Local-energy lower bounds in the M = 0⁺ sector of charges −3, −1, +4 with masses 3, 1, ∞ in a plane

Particles 1, 2 and 3 have charges −3, −1, +4 and masses 3, 1, ∞, and move in a continuous plane, with 1/r potentials. With ħ = 1,
H = p₁²/6 + p₂²/2 − 12/r₁ − 4/r₂ + 3/r₁₂,
where r₁ and r₂ are measured from particle 3.
The M = 0⁺ sector has angular momentum 0 and even parity under reflection. Its continuum starts at E∞ = −864, the 1s energy of the pair (1, 3). Bound the bottom E₁ of its spectrum from below without knowing any higher level, with gaps relative to the binding energy B = E∞ − E₁.

Bounds and the final range are rounded outwards (lower ends down, upper ends up). Gaps come from the printed numbers.

Barta's inequality. Take φ = exp(−S), which needn't be normalizable. Writing ψ = φf gives ⟨H⟩ = ∫ |φ|² Σᵢ|∇ᵢf|²/(2mᵢ) + ⟨Hφ/φ⟩, so E₁ is at least the infimum of the local energy Hφ/φ = V + Σᵢ(ΔᵢS − |∇ᵢS|²)/(2mᵢ). The poles of the potential V cancel if S's slope in each distance is exactly that pair's reduced mass times its attraction, divided by ½ (in a plane), here 3 × 12/0.5, 1 × 4/0.5 and −0.75 × 3/0.5. That gives S₀ = 72r₁ + 8r₂ − 4.5r₁₂ and, with θᵢ the angle at particle i,
Hφ/φ = −909.5 + 108 cos θ₁ + 36 cos θ₂.
This is least on a straight line, since a stationary triangle would need all three cosines' coefficients to share a strict sign. With particle 1, 2 or 3 in the middle it is −981.5, −837.5 or −765.5, so E₁ ≥ −981.5. Dropping the repulsion gives −896, which is better. From above, 111 Hylleraas terms give E₁ ≤ −866.092, which sets the scale B ≈ 2.092.

Cubic corrections. Take S = S₀ + P/(ℓ² + r₁² + r₂²) with ℓ = 0.03, where the cubic P leaves those slopes unchanged wherever two particles meet. Hφ/φ is concave in P, so the best P solves a convex problem. Its terms were dropped one at a time, always the one least missed on a sample of triangles. The table admits them in the reverse order, and gives the best bound so far:
term added | E₁ ≥ | gap/B
r₂(r₁² − r₁₂²) | −981.5 | 55
r₁₂² | −945.8 | 38
r₁³ | −885.3 | 9.2
[r₁r₂(r₁ + r₂ − r₁₂) + r₁₂(r₁² + r₂²)/2] | −884.5 | 8.8
r₁(r₂² − r₁₂²) | −883.8 | 8.5
r₂³ | −883 | 8.1
r₁₂³ | −876.7 | 5.1
r₂² | −873.93 | 3.7
r₁² | −872.55 | 3.1
r₁₂(r₁² − r₂²) | −872.31 | 3.0
With all the terms, ℓ = 0.01 gives −875.62, ℓ = 0.07 gives −877.5 and ℓ = 0.2 gives −894.8.

Certificates. Clearing denominators turns Hφ/φ − E into a polynomial of degree 11, and its Bernstein coefficients are checked to be nonnegative on boxes of size and shape that cover all triangles, however large. With P's coefficients rounded, which can cost a little,
P = 0.078r₁₂² − 2.8r₂(r₁² − r₁₂²) proves E₁ ≥ −946.3;
P = 0.0333r₁₂² − 3.08r₁³ − 2.14r₂(r₁² − r₁₂²) proves E₁ ≥ −885.3;
P = 0.0294r₂² + 0.022r₁₂² − 5.73r₁³ − 2.84r₂³ − 1.4r₁₂³ − 1.41r₁(r₂² − r₁₂²) − 3.56r₂(r₁² − r₁₂²) + 3.18[r₁r₂(r₁ + r₂ − r₁₂) + r₁₂(r₁² + r₂²)/2] proves E₁ ≥ −874.01. On a few triangles, the local energy of S₀ compares as follows with that for the last P, whose three parts use the unrounded slopes:
r₁, r₂, r₁₂ | Hφ/φ for S₀ | S's three slopes | V | terms linear in S | quadratic term | Hφ/φ
0.01, 0.02, 0.01 | −981.5 | 71.0, 7.35, −3.15 | −1100.0 | 1169.1 | −926.2 | −857.1
0.01, 0.02, 0.03 | −765.5 | 70.9, 8.77, −2.49 | −1300.00 | 1309.72 | −798.66 | −788.94
0.01, 0.05, 0.04 | −981.5 | 71.7, 5.43, −0.799 | −1205.0 | 1233.4 | −886.2 | −857.8
0.01, 0.05, 0.06 | −765.5 | 71.3, 6.02, −0.753 | −1230.000 | 1201.076 | −843.844 | −872.768
0.02, 0.01, 0.01 | −837.5 | 68.1, 8.59, −3.46 | −700.0 | 769.4 | −770.0 | −700.6
0.03, 0.04, 0.05 | −815.9 | 67.9, 8.01, −1.46 | −440.00 | 398.23 | −772.67 | −814.44
0.04, 0.05, 0.01 | −981.5 | 68.6, 7.66, −3.53 | −80.0 | 133.4 | −874.8 | −821.4
0.05, 0.02, 0.04 | −820.9 | 65.6, 9.92, −2.45 | −365.0 | 428.6 | −728.7 | −665.1

What holds the cubic bound down at ℓ = 0.03. The dual optimum (uncertified) is a distribution over the triangles where Hφ/φ is least. Each row merges nearby triangles and shows the heaviest:
weight | r₁, r₂, r₁₂
72% | infinitely large, as 0.01 : 1.00 : 1.00
19% | 0.0136, 0.0521, 0.0602
4% | 0.0026, 0.0376, 0.0350 (flat)
3% | 0.0139, 0.0139, ≈ 0 (flat)
2% | infinitely large, as 1.00 : 1.00 : ≈ 0 (flat)
< 1% | all others

Higher degrees. Take S = S₀ + P/(ℓ² + r₁² + r₂²)ⁿ, with P of degree 2n + 1 and ℓ from a coarse scan:
n | coefficients | ℓ | E₁ ≥ | gap/B | seconds
1 | 10 | 0.03 | −872.31 | 3.0 | 1
2 | 40 | 0.03 | −866.82 | 0.35 | 7
3 | 98 | 0.03 | −866.258 | 0.079 | 50
So −866.258 ≤ E₁ ≤ −866.092. The binding energy lies between 2.092 and 2.258.